Dicke model of 20 + 5 qubits with a direct dipole coupling

Qubits with Pauli matrices X, Y, Z form groups of N = 20 and 5, and Σₛ sums over group s. They couple to an untruncated mode through q = a + a† and yₛ = ΣₛXᵢ/√Nₛ. In units of a's quantum,
H = a†a + 0.125Σ₁Zᵢ + 0.75Σ₂Zᵢ + 0.25qy₁ + 0.3qy₂ + 0.1y₁².
Enclose the ground energy E over all spin sectors, and ⟨q²⟩.

Bounds and percentage ranges are rounded outwards (lower ends down, upper ends up), and product states' energies are rounded up. Gaps and percentage errors come from the printed numbers.

With |A|² = A†A, a†a = |a − a†|²/4 + q²/4 − 1/2, so the commuting coordinates x = (q, y₁, y₂) have the potential xᵀKx/4, with K = [1, 0.5, 0.6; 0.5, 0.4, 0; 0.6, 0, 0]. The qubits' splittings are Δ = 0.25, 1.5. If each group were an oscillator (Holstein–Primakoff), the squared frequencies would be the eigenvalues of diag(1, 0.25, 1.5)(K + diag(0, 0.25, 1.5)), so z³ − 3.4125z² + 2.175625z − 0.13725 = 0 and z ≈ 0.0708, 0.747, 2.59. The unrounded roots estimate E as (Σ√z − 2.75)/2 − 6.25 ≈ −6.25436. A product state with ⟨X⟩ = 0, 0, and each mode in its best Gaussian state, gives E ≤ −6.15000. Ritz's method on 2976 permutation-symmetric states about it gives E ≤ −6.25337, a gain of C ≈ 0.103.

From below, subtract |A|²/4 for one operator A on each mode and each qubit, as if the ground state were a Gaussian in x.
For a: A = (a − a†) + 0.93q + 0.411y₁ + 0.254y₂. Its commutator leaves (0.93 − 1)/2 = −0.035.
For a qubit of group 1: A = −icY + 0.493(X − y₁/√20) + (0.203q + 0.684y₁ − 0.029y₂)/√20. Its own X has the weight 0.493 + (0.684 − 0.493)/20 = 0.50255, so c = 0.25/0.50255 ≈ 0.497463 makes the commutator supply 0.125Z. In the sum over the group, Σ(X − y/√N)² = N − y² and its cross terms cancel, so the group costs 20(c² + 0.493²)/4 ≤ 2.4526.
For a qubit of group 2: A = −icY + 1.238(X − y₂/√5) + (0.306q − 0.07y₁ + 1.21y₂)/√5. Its own X has the weight 1.238 + (1.21 − 1.238)/5 = 1.2324, so c = 1.5/1.2324 ≈ 1.217137, and the cost is 5(c² + 1.238²)/4 ≤ 3.76759.
Let W's rows be the linear forms in x that end each A. What is left of K is
K + diag(0, 0.493², 1.238²) − WᵀW = [0.000255, 0.000338, −0.000593; 0.000338, 0.001372, 0.000142; −0.000593, 0.000142, 0.003187].
That is positive semidefinite, with the nonzero pivots 2.6e-4, 9.2e-4, 8.8e-4, so E ≥ −0.035 − 2.4526 − 3.76759 = −6.25519.

With more digits, and with parts of W left out:
restriction | lower bound | gap/C | time
no x in the mode's A (adiabatic) | −6.674 | 4.1 | 10 ms
W diagonal | −6.858 | 5.9 | 10 ms
no q in the qubits' A | −6.324 | 0.69 | 10 ms
no y in the mode's A | −6.369 | 1.1 | 10 ms
no restriction | −6.25384 | 0.0046 | 10 ms
The oscillator estimate is too low by 0.50% to 0.97% of C.

Re-optimized squares give H + 0.01q² ≥ −6.24051 and H − 0.01q² ≥ −6.26777. Subtracting E ≤ −6.25337 and dividing shows 1.286 ≤ ⟨q²⟩ ≤ 1.44 in the ground state, where a's vacuum has 1.

With one thing changed, and C taken afresh in each row:
change | product state's ⟨X⟩ | its energy | oscillator estimate | E | gap/C
mode–qubit couplings × 0.25 | 0, 0 | −6.150000 | −6.177465 | [−6.177147, −6.177063] | 0.0031
× 0.5 | 0, 0 | −6.150000 | −6.190114 | [−6.189825, −6.189738] | 0.0022
× 0.75 | 0, 0 | −6.15000 | −6.21360 | [−6.21332, −6.21317] | 0.0024
× 1.5 | 0.856, 0.764 | −7.078 | unstable | [−7.213, −7.138] | 1.3
× 2 | 0.978, 0.926 | −11.779 | unstable | [−11.849, −11.795] | 3.4
each N × 4 | 0, 0 | −24.90000 | −25.00436 | [−25.00424, −25.00410] | 0.0013
each N × 20 | 0, 0 | −124.900000 | −125.004364 | [−125.004341, −125.004310] | 3.0e-4